A correlation in the Ising model with three-spin terms on the star (3.12.12) lattice

The infinite star (3.12.12) lattice has sites A to F in each cell (x,y). The bonds are A–B, A–C, A–F(0,−1), B–C, B–E(−1,0), C–D, D–E, D–F, E–F and their translates, where a bare letter means cell 0. Each site has a spin + or −, and δᵢⱼ is 1 for equal spins and 0 otherwise. Likewise uᵢ = 1 marks a + spin, and tᵢⱼₖ = 1 three spins whose product is +. The Boltzmann weight has a factor (3/2)^δᵢⱼ for each bond and 2^(tᵢⱼₖ) for each triangle of bonds. Bound ⟨δᵢⱼ⟩ on sites A and F(0,−1), averaged over the lattice's symmetries, in any periodic Gibbs state.

Bounds are rounded outwards (lower ones down, upper ones up), and the gaps between them come from the printed numbers.

Averaging over lattice symmetries keeps a state Gibbs. In a Gibbs state any finite set of free sites has Boltzmann probabilities given its boundary (the Dobrushin–Lanford–Ruelle equations), but the boundary's distribution is unknown. So any quantity's average lies between its least and greatest conditional mean, and terms that average to zero by symmetry may be added to it first. The tables give these conditional means, with one boundary state for each distinct row of means, and in each ⟨X⟩ is the wanted average.

Let site 0 = A be free, with the boundary 1 = B, 2 = C, 3 = F(0,−1). Take X = δ₀₃, Y = u₀, V = (u₁ + u₂)/2 and W = u₃. By symmetry ⟨Y⟩ = ⟨V⟩ and ⟨V⟩ = ⟨W⟩.
boundary | odds +:− | X | Y | V | W | X − (1/7)(Y − V) + (1/10)(V − W) | X + (10/21)(Y − V) + (1/23)(V − W)
+++ | 27:4 | 27/31 | 27/31 | 1 | 1 | 0.889 | 17/21
++− | 3:1 | 1/4 | 3/4 | 1 | 0 | 27/70 | 0.174
+−+ | 3:4 | 3/7 | 3/7 | 1/2 | 1 | 0.389 | 0.373
+−− | 1:3 | 3/4 | 1/4 | 1/2 | 0 | 0.836 | 0.653
−−+ | 4:3 | 4/7 | 4/7 | 0 | 1 | 0.390 | 0.800
−−− | 16:27 | 27/43 | 16/43 | 0 | 0 | 0.575 | 0.805
X − (1/7)(Y − V) + (1/10)(V − W) is least at ++−, so ⟨X⟩ ≥ 27/70. X + (10/21)(Y − V) + (1/23)(V − W) is greatest at +++, so ⟨X⟩ ≤ 17/21.

Let sites 0 = A and 1 = B be free, with the boundary 2 = C, 3 = F(0,−1), 4 = E(−1,0). Take X = (δ₀₃ + δ₁₄)/2, Y = (δ₀₄ + δ₁₃)/2 and V = (δ₂₃ + δ₂₄)/2. By symmetry ⟨Y⟩ = ⟨V⟩.
boundary | odds ++:+−:−+:−− | X | Y | V | X + (1/10)(Y − V) | X + (4/11)(Y − V)
+++ | 81:12:12:16 | 93/121 | 93/121 | 1 | 0.745 | 911/1331
++− | 27:9:4:12 | 57/104 | 47/104 | 1/2 | 113/208 | 0.531
+−− | 3:1:1:3 | 1/2 | 1/2 | 0 | 0.550 | 0.682
−+− | 12:36:16:27 | 111/182 | 71/182 | 1/2 | 0.599 | 0.570
−−− | 16:48:48:81 | 129/193 | 129/193 | 1 | 0.635 | 0.548
X + (1/10)(Y − V) is least at ++−, so ⟨X⟩ ≥ 113/208. X + (4/11)(Y − V) is greatest at +++, so ⟨X⟩ ≤ 911/1331.

Let sites 0 = A, 1 = B and 2 = C be free, with the boundary 3 = F(0,−1), 4 = E(−1,0), 5 = D. Take X = (δ₀₃ + δ₁₄ + δ₂₅)/3, Y = (u₀ + u₁ + u₂)/3 and V = (u₃ + u₄ + u₅)/3. By symmetry ⟨Y⟩ = ⟨V⟩.
boundary | odds +++:++−:+−+:+−−:−++:−+−:−−+:−−− | X | Y | V | X + (1/16)(Y − V) | X + (3/26)(Y − V)
+++ | 81:12:12:16:12:16:16:12 | 121/177 | 121/177 | 1 | 0.664 | 0.647
++− | 81:27:12:36:12:36:16:27 | 146/247 | 433/741 | 2/3 | 0.5859 | 0.582
+−− | 108:36:36:108:16:48:48:81 | 278/481 | 0.488 | 1/3 | 0.588 | 0.596
−−− | 48:16:16:48:16:48:48:81 | 193/321 | 128/321 | 0 | 0.626 | 2701/4173
X + (1/16)(Y − V) is least at ++−, so ⟨X⟩ ≥ 0.5859. X + (3/26)(Y − V) is greatest at −−−, so ⟨X⟩ ≤ 2701/4173.

Using every such identity gives a linear program for the boundary states' probabilities. Each row below adds one set of free sites, which replaces any that it contains. Gaps are relative to |⟨δᵢⱼ⟩ − 1/2|, the distance from random states, which is 0.104 at the last row's midpoint.
region added | unknowns | ⟨δᵢⱼ⟩ ≥ | ⟨δᵢⱼ⟩ ≤ | gap | time
each single site | 6 | 0.404 | 0.750 | 333% | <0.01 s
A, B | 6 | 0.562 | 0.648 | 83% | <0.01 s
F(0,−1), A | 13 | 0.562 | 0.648 | 83% | 0.01 s
A, B, C | 11 | 0.586 | 0.648 | 60% | <0.01 s
E(−1,0), A, B | 20 | 0.591 | 0.616 | 24% | 0.02 s
A, B, C, D | 10 | 0.597 | 0.616 | 18% | <0.01 s
D(−1,0), E(−1,0), A, B, C | 16 | 0.6016 | 0.6060 | 4.2% | 0.02 s
D(−1,0), E(−1,0), F(−1,0), A, B, C | 7 | 0.6019 | 0.6060 | 3.9% | <0.01 s
D(0,−1), E(0,−1), F(0,−1), A(1,−1), B(1,−1), A, B | 27 | 0.6019 | 0.6058 | 3.8% | 0.04 s
E(0,−1), F(0,−1), A(1,−1), B(1,−1), C(1,−1), A, B, C | 47 | 0.60351 | 0.60389 | 0.37% | 0.1 s

In row 10, the range is [0.5997, 0.6156] from one region and its own symmetries alone, [0.6019, 0.6060] with identities between single sites and [0.6035, 0.6039] with those between pairs. The largest shifts, in total variation, that each neighbour alone can cause in a site's distribution sum to as much as 2×1/2 + 60/301 ≈ 1.20, so Dobrushin's criterion does not apply. With the weight (3/2)^(δᵢⱼ) changed to w^(δᵢⱼ), row 10 gives [0.5336, 0.5337] at w = 8/7, [0.5564, 0.5565] at w = 5/4, [0.6806, 0.6878] at w = 2 and [0.8323, 0.8437] at w = 3.